Lowest level of a polyomino of 19 squares with free and repulsive walls

· A B · · ·
· C D E F G
H I J K L ·
· M N O P ·
Q R S · · ·

In the union of these 19 unit squares, a particle has the energy ∫|∇ψ|² + ∮αψ², so that ∂ψ/∂n + αψ = 0 on the boundary. Here α = 3 along the right of G; and α = 0 (free, or Neumann) on every other wall. Bound the lowest eigenvalue λ, in the continuum. How does λ respond to a change of one wall?

Bounds are rounded outwards (lower ones down, upper ones up). Gaps come from the printed bounds.

A constant ψ gives λ ≤ (3×1)/19 = 3/19. Along a straight run of squares, the energy per unit probability is at least the lowest level of an interval with the same length and end coefficients.

direction | runs | length | α at the ends | level ≥
along x | AB | 2 | 0, 0 | 0
along x | CDEFG | 5 | 0, 3 | 0.0867
along x | HIJKL | 5 | 0, 0 | 0
along x | MNOP | 4 | 0, 0 | 0
along x | QRS | 3 | 0, 0 | 0
along y | ACIMR, BDJNS | 5 | 0, 0 | 0
along y | EKO, FLP | 3 | 0, 0 | 0
along y | G, H, Q | 1 | 0, 0 | 0

No square's two runs are cheaper than A's, so slicing gives only λ ≥ 0.

From above, try a piecewise bilinear ψ with these corner values:

 · 19 19 19  ·  ·  ·
 · 19 19 18 14  9  3
20 19 19 17 15 11  2
19 19 19 18 16 16  ·
20 20 19 18 17 16  ·
20 20 19 19  ·  ·  ·

Summed over A to S, ∫|∇ψ|² = (0 + 4 + 0 + 16 + 58 + 136 + 348 + 4 + 0 + 16 + 30 + 94 + 4 + 6 + 16 + 4 + 0 + 6 + 4)/6 = 373/3 and ∫ψ² = (12996 + 12658 + 12996 + 11998 + 9244 + 5470 + 1578 + 13342 + 12996 + 11998 + 9816 + 7612 + 13342 + 12324 + 10720 + 9508 + 14400 + 13692 + 12658)/36 = 52337/9. The integral of ψ² is 19/3 where α = 3. So λ ≤ 1290/52337 ≤ 0.02465.

Hersch's method gives each shared edge its own number p, and adds p∫ψ² over that edge to the energy on one side and −p∫ψ² on the other, which changes nothing in total. Each square then separates into intervals with these Robin coefficients at their ends (α at walls), and λ is at least the lowest square's level. The table gives each interval's two coefficients and its ground state, with rounded constants and coordinates measured within the square, and adds up the exact levels, each rounded down.

square | x ends: ground state | y ends: ground state | level ≥
A | (0, 0.021): cos(0.144x) | (0.001, 0): cos(0.0316(1−y)) | 0.0208 + 0.0009 = 0.0217
B | (−0.021, 0): cosh(0.145(1−x)) | (0.044, 0): cos(0.208(1−y)) | −0.0212 + 0.0433 = 0.0221
C | (0, 0.035): cos(0.186x) | (−0.012, −0.001): cosh(0.114(1−y) − 0.0088) | 0.0345 − 0.0131 = 0.0214
D | (−0.035, 0.12): cos(0.280x + 0.12) | (−0.012, −0.044): cosh(0.238y − 0.051) | 0.0785 − 0.0566 = 0.0219
E | (−0.12, 0.214): cos(0.257x + 0.44) | (−0.044, 0): cosh(0.211(1−y)) | 0.0662 − 0.0447 = 0.0215
F | (−0.214, 0.74): cos(0.558x + 0.37) | (−0.265, 0): cosh(0.539(1−y)) | 0.3117 − 0.2902 = 0.0215
G | (−0.74, 3): sin(0.151(1−x) + 0.050) | (0, 0): 1 | 0.0227
H | (0, 0.022): cos(0.148x) | (0, 0): 1 | 0.0218
I | (−0.022, 0.045): cos(0.148x + 0.15) | (−0.012, 0.012): exp(−0.012y) | 0.0218 − 0.0002 = 0.0216
J | (−0.045, 0.084): cos(0.186x + 0.24) | (−0.025, 0.012): cosh(0.116(1−y) + 0.10) | 0.0347 − 0.0134 = 0.0213
K | (−0.084, 0.128): cos(0.181x + 0.43) | (−0.053, 0.044): cosh(0.107(1−y) + 0.44) | 0.0327 − 0.0114 = 0.0213
L | (−0.128, 0): cosh(0.366(1−x)) | (−0.079, 0.265): cos(0.394y + 0.20) | −0.1337 + 0.1553 = 0.0216
M | (0, 0.034): cos(0.183x) | (−0.023, 0.012): cosh(0.106(1−y) + 0.11) | 0.0336 − 0.0114 = 0.0222
N | (−0.034, 0.08): cos(0.206x + 0.16) | (−0.044, 0.025): cosh(0.142(1−y) + 0.18) | 0.0426 − 0.0203 = 0.0223
O | (−0.08, 0.054): cosh(0.175(1−x) + 0.32) | (0, 0.053): cos(0.228y) | −0.0306 + 0.0520 = 0.0214
P | (−0.054, 0): cosh(0.234(1−x)) | (0, 0.079): cos(0.277y) | −0.0550 + 0.0769 = 0.0219
Q | (0, 0.022): cos(0.148x) | (0, 0): 1 | 0.0218
R | (−0.022, 0.021): cosh(0.0382(1−x) + 0.62) | (0, 0.023): cos(0.151y) | −0.0015 + 0.0228 = 0.0213
S | (−0.021, 0): cosh(0.145(1−x)) | (0, 0.044): cos(0.208y) | −0.0212 + 0.0433 = 0.0221

Hence λ ≥ 0.0213, set by J, K and R. Subdividing tightens this. Each row below uses the optimal p on its grid for the lower bound, and Rayleigh–Ritz with piecewise biquadratic functions for the upper one. Graded parts grow as 1:3:5:… from both ends.

parts per side | numbers p | functions | lower | upper | gap/upper | time
1 | 26 | 101 | 0.0218 | 0.0230 | 5.2% | 10 ms
2 equal | 128 | 353 | 0.02240 | 0.02287 | 2.1% | 20 ms
4 graded | 560 | 1313 | 0.02266 | 0.02281 | 0.66% | 60 ms
8 graded | 2336 | 5057 | 0.022757 | 0.022794 | 0.16% | 0.2 s
16 graded | 9536 | 19841 | 0.0227825 | 0.0227920 | 0.042% | 1.2 s

With a single wall changed, the same two methods give these enclosures of λ, for six of the 16 walls.

wall | α | lower | upper
right of S | 0 → ∞ | 0.0965 | 0.0990
left of Q | 0 → ∞ | 0.05684 | 0.05691
left of M | 0 → ∞ | 0.1287 | 0.1320
top of Q | 0 → ∞ | 0.0730 | 0.0749
top of AB | 0 → ∞ | 0.08215 | 0.08221
right of LP | 0 → ∞ | 0.07730 | 0.07759